At which order in the interaction does each density-matrix bound fail? Calicene (C₈H₆), (8e, 8o)

The model geometry is planar C2v, with these bond lengths in Å: C1–C2, C4–C5 1.35; C1–C5 1.44; C2–C3, C3–C4 1.45; C3–C6 1.33; C6–C7, C6–C8 1.44; C7–C8 1.33; C1–H1, C5–H4 1.08; C2–H2, C4–H3 1.07; C7–H5, C8–H6 1.06. Angles: C2–C3–C6 127°, H2–C2–C3 124°, H5–C7–C6 149°, H1–C1–C2 127°. H is the Coulomb Hamiltonian of 8 electrons in the 8 active orbitals of a ¹A₁ CASSCF/6-31G solution, with 23 inner orbitals (14 a₁, 9 b₂) kept full. The orbitals listed are the canonical Hartree–Fock orbitals of this H. This finite model is defined by its integrals in double precision, and its lower bounds say nothing about the continuum.

Orbitals (C2v labels; main atomic weights):
1 (b₁): π(C–C); C7/C8 2p 46%, C6 2p 30%
2 (b₁): π(C–C); C1/C5 2p 36%, C2/C4 2p 30%, C7/C8 2p 22%
3 (b₁): π(C–C); C1/C5 2p 33%, C3 2p 32%, C7/C8 2p 20%
4 (a₂): π(C1–C2, C4–C5); C2/C4 2p 68%, C1/C5 2p 31%
5 (b₁): π*(C–C); C6 2p 34%, C2/C4 2p 32%, C1/C5 2p 22%
6 (a₂): π*(C7–C8); C7/C8 2p 100%
7 (a₂): π*(C–C); C1/C5 2p 68%, C2/C4 2p 32%
8 (b₁): π*(C–C); C3 2p 40%, C2/C4 2p 31%

The determinant Φ with occupations |22220000⟩ lies at −306.1575 hartree. E is H's lowest singlet eigenvalue, in millihartree (mEh) from there, and −E will be called the correlation energy. Now let F be Φ's Fock operator and H(λ) = F + λ(H − F), with integrals again in double precision. E(λ) is its lowest singlet eigenvalue minus ⟨Φ|H(λ)|Φ⟩. How do the lower bounds on E(λ)/λ² depend on λ?

Energy bounds are rounded outwards (lower ones down, upper ones up). The gaps and percentages that follow come from the printed numbers.

⟨H⟩ is linear in the one- and two-electron density matrices (the moments), so its minimum under conditions that every state obeys is a lower bound, here certified in interval arithmetic. The minimizing moments are called the optimum. With annihilators a, occupations n = a†a and their total N, ⟨B†B⟩ ≥ 0 for any linear combination B of monomials aa (D), a†a† (Q) or a†a (G). For aaa (T1) or a†aa (T2), the three-electron terms cancel in ⟨B†B + BB†⟩ ≥ 0. The moments are spin-invariant, and obey the sum rules ⟨X(N − 8)⟩ = ⟨XS_z⟩ = 0 for X = 1 or a†a.

The orbital energies are −542, −455, −279, −271, 148, 172, 350, 395 mEh. As λ → 0, E/λ² tends to the MP2 energy. In it, moving electrons i,j → a,b gives −c(x² + y² − xy)/Δ, with the repulsion integrals x = (i,a|j,b) and y = (i,b|j,a), the rise Δ in orbital energies, and c = 1, 2 or 4 orderings of the indices. The largest terms are:
2,4 → 5,7: (2,5|4,7) = −49 and (2,7|4,5) = −33, so −4×(49² + 33² − 49×33)/1224 = −6.1
4,4 → 7,7: (4,7|4,7) = 75, so −75²/1242 = −4.5
3,3 → 5,5: (3,5|3,5) = 62, so −62²/854 = −4.5
1,1 → 6,6: (1,6|1,6) = 70, so −70²/1428 = −3.4
1,2 → 6,6: (1,6|2,6) = 48, so −2×48²/1341 = −3.4
1,3 → 6,6: (1,6|3,6) = 45, so −2×45²/1165 = −3.5
4,4 → 5,8: (4,5|4,8) = 38, so −2×38²/1085 = −2.7
From unrounded integrals, all terms add up to −58.92 (uncertified).

Bounds on E/λ², from above by the numerically exact full-CI state Ψ, with each gap as a share of that correlation energy. Pauli caps each spin orbital at one electron, and – was not solved. At λ = 2, the lowest state is no longer one that resembles Φ.
λ | weight of Φ | upper | D+Pauli | DQ | DG | DQG | DQG+T1 | DQG+T1+T2
1/32 | 0.99995 | −59.707 | −51832 (86711%) | −215.1 (260%) | −70.65 (18%) | −67.33 (13%) | −61.359 (2.8%) | –
1/16 | 0.99980 | −60.521 | −26161 (43126%) | −213.0 (252%) | −71.62 (18%) | −68.25 (13%) | −62.171 (2.7%) | –
1/8 | 0.9991 | −62.2246 | −13318 (21303%) | −209.6 (237%) | −73.67 (18%) | −70.20 (13%) | −63.880 (2.7%) | −62.2255 (0.0014%)
1/4 | 0.9961 | −65.9685 | −6889 (10343%) | −205.5 (212%) | −78.20 (19%) | −74.54 (13%) | −67.675 (2.6%) | −65.9731 (0.0070%)
1/2 | 0.9799 | −75.2008 | −3676 (4788%) | −205.2 (173%) | −89.46 (19%) | −85.34 (13%) | −77.180 (2.6%) | −75.2305 (0.039%)
1 | 0.837 | −106.648 | −2102 (1871%) | −843 (690%) | −127.1 (19%) | −121.43 (14%) | −109.98 (3.1%) | −106.959 (0.29%)
2 | 0.000 | −279.589 | −1343 (380%) | −1075 (284%) | −285.41 (2.1%) | −284.49 (1.8%) | −280.533 (0.34%) | −280.005 (0.15%)
−1/2 | 0.9916 | −48.7702 | −5981 (12164%) | −316 (548%) | −58.06 (19%) | −55.91 (15%) | −50.87 (4.3%) | −48.7830 (0.026%)
−1 | 0.975 | −41.7676 | −3588 (8490%) | −1773 (4145%) | −51.09 (22%) | −49.97 (20%) | −45.34 (8.6%) | −41.8367 (0.17%)
seconds at λ = 1 | – | – | 0.1 | 0.1 | 0.2 | 0.2 | 0.6 | 4.5

If a gap in E goes as λᵖ, then doubling λ multiplies the gap in E/λ² by 2ᵖ⁻².
conditions | λ | p
D+Pauli | 1/32 to 1/16 | 2 + log₂(26100.479/51772.293) = 1.0
DQ | 1/32 to 1/16 | 2 + log₂(152.479/155.393) = 2.0
DG | 1/32 to 1/16 | 2 + log₂(11.099/10.943) = 2.0
DQG | 1/32 to 1/16 | 2 + log₂(7.729/7.623) = 2.0
DQG+T1 | 1/32 to 1/16 | 2 + log₂(1.650/1.652) = 2.0
DQG+T1+T2 | 1/4 to 1/2 | 2 + log₂(0.0297/0.0046) = 4.7
To judge by these couplings: D+Pauli fails already at first order; DQ, DG, DQG and DQG+T1 get the second-order (MP2) term wrong; DQG+T1+T2 has an error that falls much faster than λ².

An eigenvalue is the least value of a condition's mean square over B with coefficients of norm 1. These are uncertified, like the moments below (– if above −10⁻⁵).
λ | 1/8 | 1/4 | 1/2 | 1 | 2 | −1/2 | −1
G at the DQ optimum | −0.012 | −0.039 | −0.13 | −3.0 | −3.0 | −0.29 | −3.0
T1 at the DQG optimum | −0.00011 | −0.00047 | −0.0024 | −0.017 | −0.16 | −0.0011 | −0.0040
T2 at the DQG optimum | −0.00017 | −0.00076 | −0.0040 | −0.029 | −0.22 | −0.0022 | −0.0082

At λ = 1/4, the DQ optimum violates G, for example on orbital 6 [π*(C7–C8)]. For B = a†₆↑a₆↓, B†B = (1−n₆↑)n₆↓ = n₆↓ − n₆↑n₆↓ has the rounded mean 0.000 in Ψ, but −0.003 in that optimum.

At λ = 1/4, the DQG optimum violates T1, for example on orbitals 1, 3 [π(C–C)] and 5, 8 [π*(C–C)]. Take B₁ = a₈↑a₅↑a₁↑ and B₂ = a₈↑a₅↑a₃↑ (braces are anticommutators).
rounded mean of | Ψ | DQG
{B₁†, B₁} = n₁↑n₅↑n₈↑ + (1−n₁↑)(1−n₅↑)(1−n₈↑) = 1 − n₁↑ − n₅↑ − n₈↑ + n₁↑n₅↑ + n₁↑n₈↑ + n₅↑n₈↑ | 0.00045 | 0.00040
{B₂†, B₂} = n₃↑n₅↑n₈↑ + (1−n₃↑)(1−n₅↑)(1−n₈↑) | 0.00037 | 0.00027
{B₁†, B₂} = [n₅↑n₈↑ − (1−n₅↑)(1−n₈↑)]a†₁↑a₃↑ = −(1 − n₅↑ − n₈↑)a†₁↑a₃↑ | 0.00038 | 0.00046
In the last column the cross term's size exceeds the Cauchy–Schwarz limit √(0.00040×0.00027) = 0.00033. For B = B₁ − B₂, ⟨B†B + BB†⟩ = 0.00040 + 0.00027 − 2×0.00046 = −0.00025, against 0.00006 in Ψ.

At λ = 1/4, the DQG optimum violates T2, for example on orbitals 3 [π(C–C)], 4 [π(C1–C2, C4–C5)] and 5, 7 [π*(C–C)]. Take B₁ = a†₃↓a₇↑a₄↑ and B₂ = a†₇↓a₇↑a₅↑.
rounded mean of | Ψ | DQG
{B₁†, B₁} = (1−n₃↓)n₄↑n₇↑ + n₃↓(1−n₄↑)(1−n₇↑) = n₃↓ − n₃↓n₄↑ − n₃↓n₇↑ + n₄↑n₇↑ | 0.00067 | 0.00051
{B₂†, B₂} = n₅↑n₇↑(1−n₇↓) + (1−n₅↑)(1−n₇↑)n₇↓ | 0.00019 | 0.00004
{B₁†, B₂} = [n₇↑ + (1−n₇↑)]a†₄↑a†₇↓a₅↑a₃↓ = a†₄↑a†₇↓a₅↑a₃↓ | 0.00019 | 0.00031
In the last column the cross term's size exceeds the Cauchy–Schwarz limit √(0.00051×0.00004) = 0.00014. For B = B₁ − 2B₂, ⟨B†B + BB†⟩ = 0.00051 + 4×0.00004 − 4×0.00031 = −0.00057, against 0.00067 in Ψ.

At λ = 2, the DQ optimum violates G, for example on orbitals 1 [π(C–C)], 4 [π(C1–C2, C4–C5)], 5 [π*(C–C)] and 6 [π*(C7–C8)]. Take B₁ = a†₆↑a₅↓ and B₂ = a†₁↑a₄↓.
rounded mean of | Ψ | DQ
B₁†B₁ = n₅↓(1−n₆↑) = n₅↓ − n₅↓n₆↑ | 0.197 | 0.344
B₂†B₂ = (1−n₁↑)n₄↓ = n₄↓ − n₁↑n₄↓ | 0.114 | 0.197
B₁†B₂ = a†₅↓a₆↑a†₁↑a₄↓ = a†₁↑a†₅↓a₆↑a₄↓ | −0.001 | −0.956
In the last column the cross term's size exceeds the Cauchy–Schwarz limit √(0.344×0.197) = 0.260. For B = B₁ + B₂, ⟨B†B⟩ = 0.344 + 0.197 − 2×0.956 = −1.371, against 0.309 in Ψ.

At λ = −1, the DG optimum violates Q, for example on orbitals 1, 3 [π(C–C)] and 5 [π*(C–C)]. Take B₁ = a†₅↑a†₅↓, B₂ = a†₃↑a†₃↓ and B₃ = a†₁↑a†₁↓.
rounded mean of | Ψ | DG
B₁†B₁ = (1−n₅↑)(1−n₅↓) = 1 − n₅↑ − n₅↓ + n₅↑n₅↓ | 0.9878 | 0.9871
B₂†B₂ = (1−n₃↑)(1−n₃↓) = 1 − n₃↑ − n₃↓ + n₃↑n₃↓ | 0.0055 | 0.0064
B₃†B₃ = (1−n₁↑)(1−n₁↓) = 1 − n₁↑ − n₁↓ + n₁↑n₁↓ | 0.0023 | 0.0044
B₁†B₂ = a₅↓a₅↑a†₃↑a†₃↓ = a†₃↑a†₃↓a₅↓a₅↑ | 0.0544 | 0.0704
B₁†B₃ = a₅↓a₅↑a†₁↑a†₁↓ = a†₁↑a†₁↓a₅↓a₅↑ | 0.0242 | 0.0513
B₂†B₃ = a₃↓a₃↑a†₁↑a†₁↓ = a†₁↑a†₁↓a₃↓a₃↑ | 0.0029 | 0.0015
For B = B₁ − 8B₂ − 7B₃, the last column gives ⟨B†B⟩ = 0.9871 + 64×0.0064 + 49×0.0044 − 16×0.0704 − 14×0.0513 + 112×0.0015 = −0.0643, against 0.5681 in Ψ.

The DQ gap is 36 times the DG gap with repulsion (λ = 1), and 186 times it with attraction (λ = −1).